Two-electron density-matrix bounds for quartet SiC⁺, (7e, 8o)

The bond length is set to 1.82 Å. H is the Coulomb Hamiltonian of 7 electrons in the 8 natural orbitals of a ⁴A₂ CASSCF/cc-pVDZ solution, with 6 inner orbitals (4 a₁, 1 b₁, 1 b₂) kept full. This finite model is defined by its integrals in double precision, and its lower bounds say nothing about the continuum.

Orbitals (C2v labels; main atomic weights):
1 (a₁): σ; C 2s 48%, Si 3s 29%
2 (a₁): σ*; Si 3s 59%, Si 3p 20%
3 (a₁): σ on C; C 2p 64%, C 2s 20%
4 (b₁), 5 (b₂): π; C 2p 75%, Si 3p 24%
6 (b₁), 7 (b₂): π*; Si 3p 73%, C 2p 24%
8 (a₁): σ*; Si 3p 51%, C 2p 22%

The determinant Φ with occupations |22111000⟩ and unpaired spins up lies at −326.3353 hartree. E is H's lowest quartet eigenvalue, in millihartree (mEh) from there, and −E will be called the correlation energy. How closely does each positivity condition bound E, and what does it forbid?

Energy bounds are rounded outwards (lower ones down, upper ones up). The gaps and percentages that follow come from the printed numbers, and are rounded down where marked ≥.

⟨H⟩ is linear in the one- and two-electron density matrices (the moments), so its minimum under conditions that every state obeys is a lower bound, here certified in interval arithmetic. The minimizing moments are called the optimum. With annihilators a, occupations n = a†a and their total N, ⟨B†B⟩ ≥ 0 for any linear combination B of monomials aa (D), a†a† (Q) or a†a (G). For aaa (T1) or a†aa (T2), the three-electron terms cancel in ⟨B†B + BB†⟩ ≥ 0. With S_z = S = 3/2, the sum rules are ⟨X(N↑ − 5)⟩ = ⟨X(N↓ − 2)⟩ = ⟨XS₊⟩ = 0 for X = 1 or a†a. They fix 10 ↑↑, 10 ↑↓ and 1 ↓↓ electron pairs, and 3, 18 and 15 hole pairs. The 876 distinct moments fill blocks of these sizes.
operators | A₁ | A₂ | B₁ | B₂
D, Q, ΔS_z = 0 | 24 | 8 | 16 | 16
D, Q, ΔS_z = ±1 | 8 | 4 | 8 | 8
G, ΔS_z = 0 | 48 | 16 | 32 | 32
G, ΔS_z = ±1 | 24 | 8 | 16 | 16
T1, ΔS_z = ±1/2 | 64 | 48 | 56 | 56
T1, ΔS_z = ±3/2 | 12 | 16 | 14 | 14
T2, ΔS_z = ±1/2 | 224 | 144 | 184 | 184
T2, ΔS_z = ±3/2 | 64 | 48 | 56 | 56

H couples Φ by V = 61 mEh to a function with occupations |21210010⟩ that lies Δ = 367 above it, so those two alone reach about Δ/2 − √(V² + Δ²/4) = −9.9. Full CI (352 ⁴A₂ functions) gives a state Ψ with the leading weights |22111000⟩ 0.912, |21210010⟩ 0.012, |21201100⟩ 0.012, |20111200⟩ 0.0096, |20111020⟩ 0.0096, |22100110⟩ 0.0052 and occupations 1.975, 1.910, 1.015, 0.983, 0.983, 0.055, 0.055, 0.026. Ψ proves E ≤ −74.054 and is numerically exact, so a lower bound's gap to that is its own slack. Among cheaper upper bounds, CISD (83 functions) gives −69.1, CISDT (220 functions) gives −72.47 and CISDTQ (330 functions) gives −74.045, with excitations counted by orbital occupations.

In the ladder, Pauli caps each spin orbital at one electron. An eigenvalue is the least value of a condition's mean square over B with coefficients of norm 1, and the last column has those below −10⁻⁵ of the next two conditions, at each optimum.
conditions | E ≥ | gap | gap over −E | seconds | eigenvalues
D | −2747 | 2672.946 | 3609% | 0.4 | Q −2.4, G −9.6
D+Pauli | −1864 | 1789.946 | 2417% | 0.4 | Q −0.90, G −3.7
DQ | −661 | 586.946 | 793% | 0.4 | G −1.3, T1 −0.38
DG | −92.70 | 18.646 | 25% | 0.6 | Q −0.019, T1 −0.022
DQG | −86.38 | 12.326 | 17% | 0.7 | T1 −0.012, T2 −0.017
DQG+T1 | −80.08 | 6.026 | 8.1% | 1.3 | T2 −0.0060
DQG+T2 | −74.593 | 0.539 | 0.73% | 7.5 | T1 −0.00018
DQG+T1+T2 | −74.586 | 0.532 | 0.72% | 8.1 | –

D alone lets orbital 2 [σ*] hold 3.34 electrons, and Pauli closes 33% of the D gap.

The D+Pauli optimum violates Q, for example on orbitals 2 [σ*] and 3 [σ on C]. For B = a†₂↑a†₃↑, B†B = (1−n₂↑)(1−n₃↑) = 1 − n₂↑ − n₃↑ + n₂↑n₃↑ has the rounded mean 0.000 in Ψ, but −0.654 in that optimum. In all, Q closes 67% of the D+Pauli gap. Imposing this inequality alone gives E ≥ −1856, or 0.7% of the gain from Q. All of Q on these 2 orbitals gives E ≥ −1839, or 2.1% of that gain.

The DQ optimum violates G, for example on orbitals 4 [π] and 6 [π*]. Take B₁ = a†₆↓a₄↓ and B₂ = a†₄↑a₆↑.
rounded mean of | Ψ | DQ
B₁†B₁ = n₄↓(1−n₆↓) = n₄↓ − n₄↓n₆↓ | 0.008 | 0.041
B₂†B₂ = (1−n₄↑)n₆↑ = n₆↑ − n₄↑n₆↑ | 0.024 | −0.088
B₁†B₂ = a†₄↓a₆↓a†₄↑a₆↑ = a†₄↑a†₄↓a₆↓a₆↑ | 0.000 | −0.373
The last column's −0.088 for B₂ is already impossible, and the cross term makes it worse. For B = B₁ + B₂, ⟨B†B⟩ = 0.041 − 0.088 − 2×0.373 = −0.793, against 0.032 in Ψ. In all, G closes 98% of the DQ gap. Imposing this 2×2 block alone gives E ≥ −654, or 1.2% of the gain from G. All of G on these 2 orbitals gives E ≥ −642, or 3.3% of that gain.

The DG optimum violates Q, for example on orbitals 4, 5 [π] and 6, 7 [π*]. Take B₁ = a†₆↑a†₇↑ and B₂ = a†₄↑a†₅↑.
rounded mean of | Ψ | DG
B₁†B₁ = (1−n₆↑)(1−n₇↑) = 1 − n₆↑ − n₇↑ + n₆↑n₇↑ | 0.922 | 0.901
B₂†B₂ = (1−n₄↑)(1−n₅↑) = 1 − n₄↑ − n₅↑ + n₄↑n₅↑ | 0.007 | 0.001
B₁†B₂ = a₇↑a₆↑a†₄↑a†₅↑ = a†₄↑a†₅↑a₇↑a₆↑ | 0.070 | 0.090
In the last column the cross term's size exceeds the Cauchy–Schwarz limit √(0.901×0.001) = 0.030. For B = B₁ − 7B₂, ⟨B†B⟩ = 0.901 + 49×0.001 − 14×0.090 = −0.310, against 0.285 in Ψ. In all, Q closes 34% of the DG gap. Imposing this 2×2 block alone gives E ≥ −92.54, or 2.5% of the gain from Q. All of Q on these 4 orbitals gives E ≥ −92.39, or 4.9% of that gain.

The DQG optimum violates T1, for example on orbitals 1 [σ], 4, 5 [π] and 6, 7 [π*]. Take B₁ = a₅↑a₄↑a₁↓ and B₂ = a₇↑a₆↑a₁↓ (braces are anticommutators).
rounded mean of | Ψ | DQG
{B₁†, B₁} = n₁↓n₄↑n₅↑ + (1−n₁↓)(1−n₄↑)(1−n₅↑) = 1 − n₁↓ − n₄↑ − n₅↑ + n₁↓n₄↑ + n₁↓n₅↑ + n₄↑n₅↑ | 0.944 | 0.930
{B₂†, B₂} = n₁↓n₆↑n₇↑ + (1−n₁↓)(1−n₆↑)(1−n₇↑) | 0.012 | 0.002
{B₁†, B₂} = [n₁↓ + (1−n₁↓)]a†₄↑a†₅↑a₇↑a₆↑ = a†₄↑a†₅↑a₇↑a₆↑ | 0.070 | 0.085
In the last column the cross term's size exceeds the Cauchy–Schwarz limit √(0.930×0.002) = 0.043. For B = B₁ − 8B₂, ⟨B†B + BB†⟩ = 0.930 + 64×0.002 − 16×0.085 = −0.302, against 0.592 in Ψ. In all, T1 closes 51% of the DQG gap. Imposing this 2×2 block alone gives E ≥ −86.30, or 1.3% of the gain from T1. All of T1 on these 5 orbitals gives E ≥ −86.27, or 1.7% of that gain.

The DQG optimum violates T2, for example on orbitals 1 [σ], 4, 5 [π] and 6, 7 [π*]. Take B₁ = a†₇↑a₄↑a₁↓ and B₂ = a†₅↑a₆↑a₁↓.
rounded mean of | Ψ | DQG
{B₁†, B₁} = n₁↓n₄↑(1−n₇↑) + (1−n₁↓)(1−n₄↑)n₇↑ = n₇↑ + n₁↓n₄↑ − n₁↓n₇↑ − n₄↑n₇↑ | 0.9308 | 0.9190
{B₂†, B₂} = n₁↓(1−n₅↑)n₆↑ + (1−n₁↓)n₅↑(1−n₆↑) | 0.0148 | 0.0068
{B₁†, B₂} = −[n₁↓ + (1−n₁↓)]a†₄↑a†₅↑a₇↑a₆↑ = −a†₄↑a†₅↑a₇↑a₆↑ | −0.0701 | −0.0848
In the last column the cross term's size exceeds the Cauchy–Schwarz limit √(0.9190×0.0068) = 0.0791. For B = B₁ + 9B₂, ⟨B†B + BB†⟩ = 0.9190 + 81×0.0068 − 18×0.0848 = −0.0566, against 0.8678 in Ψ. In all, T2 closes 96% of the DQG gap. Imposing this 2×2 block alone gains next to nothing. All of T2 on these 5 orbitals gives E ≥ −86.17, or 1.8% of the gain from T2.

The DQG+T1 optimum violates T2, for example on orbitals 1 [σ], 2 [σ*] and 3 [σ on C]. Take B₁ = a†₃↑a₂↓a₁↓ and B₂ = a†₂↑a₂↓a₁↓.
rounded mean of | Ψ | DQG+T1
{B₁†, B₁} = n₁↓n₂↓(1−n₃↑) + (1−n₁↓)(1−n₂↓)n₃↑ = n₃↑ + n₁↓n₂↓ − n₁↓n₃↑ − n₂↓n₃↑ | 0.0062 | 0.0119
{B₂†, B₂} = n₁↓(1−n₂↑)n₂↓ + (1−n₁↓)n₂↑(1−n₂↓) | 0.0027 | 0.0014
{B₁†, B₂} = −[n₁↓n₂↓ − (1−n₁↓)(1−n₂↓)]a†₂↑a₃↑ = (1 − n₁↓ − n₂↓)a†₂↑a₃↑ | 0.0020 | 0.0058
In the last column the cross term's size exceeds the Cauchy–Schwarz limit √(0.0119×0.0014) = 0.0041. For B = B₁ − 2B₂, ⟨B†B + BB†⟩ = 0.0119 + 4×0.0014 − 4×0.0058 = −0.0057, against 0.0090 in Ψ. In all, T2 closes 91% of the DQG+T1 gap. Imposing this 2×2 block alone gains next to nothing. All of T2 on these 3 orbitals gives E ≥ −80.06, or 0.4% of the gain from T2.

The optima's moments, here and above, are uncertified. In this selection, n with no arrow counts both spins, and S is an orbital's spin.
rounded mean of | Ψ | DQG+T1+T2 | DQG+T1 | DQG | DQ
n₁ | 1.975 | 1.974 | 1.969 | 1.962 | 1.247
n₂ | 1.910 | 1.907 | 1.886 | 1.874 | 1.110
n₃ | 1.015 | 1.015 | 1.015 | 1.017 | 0.844
n₄, n₅ | 0.983 | 0.982 | 0.982 | 0.982 | 0.945
n₆, n₇ | 0.055 | 0.057 | 0.069 | 0.074 | 0.778
n₈ | 0.026 | 0.026 | 0.029 | 0.035 | 0.352
a†₆↑a†₆↓a₂↓a₂↑ | −0.095 | −0.095 | −0.099 | −0.101 | −0.319
a†₈↑a†₈↓a₁↓a₁↑ | −0.041 | −0.043 | −0.051 | −0.065 | 0.068
a†₈↑a†₈↓a₂↓a₂↑ | −0.029 | −0.029 | −0.037 | −0.040 | −0.080
S₄·S₅ | 0.236 | 0.235 | 0.231 | 0.226 | 0.115
S₃·S₄ | 0.234 | 0.233 | 0.228 | 0.224 | 0.102

So −74.586 ≤ E ≤ −74.054. CISD provably holds at least 69.1/86.38 ≥ 79.9% of the correlation energy by DQG, and 69.1/74.586 ≥ 92.6% by DQG+T1+T2.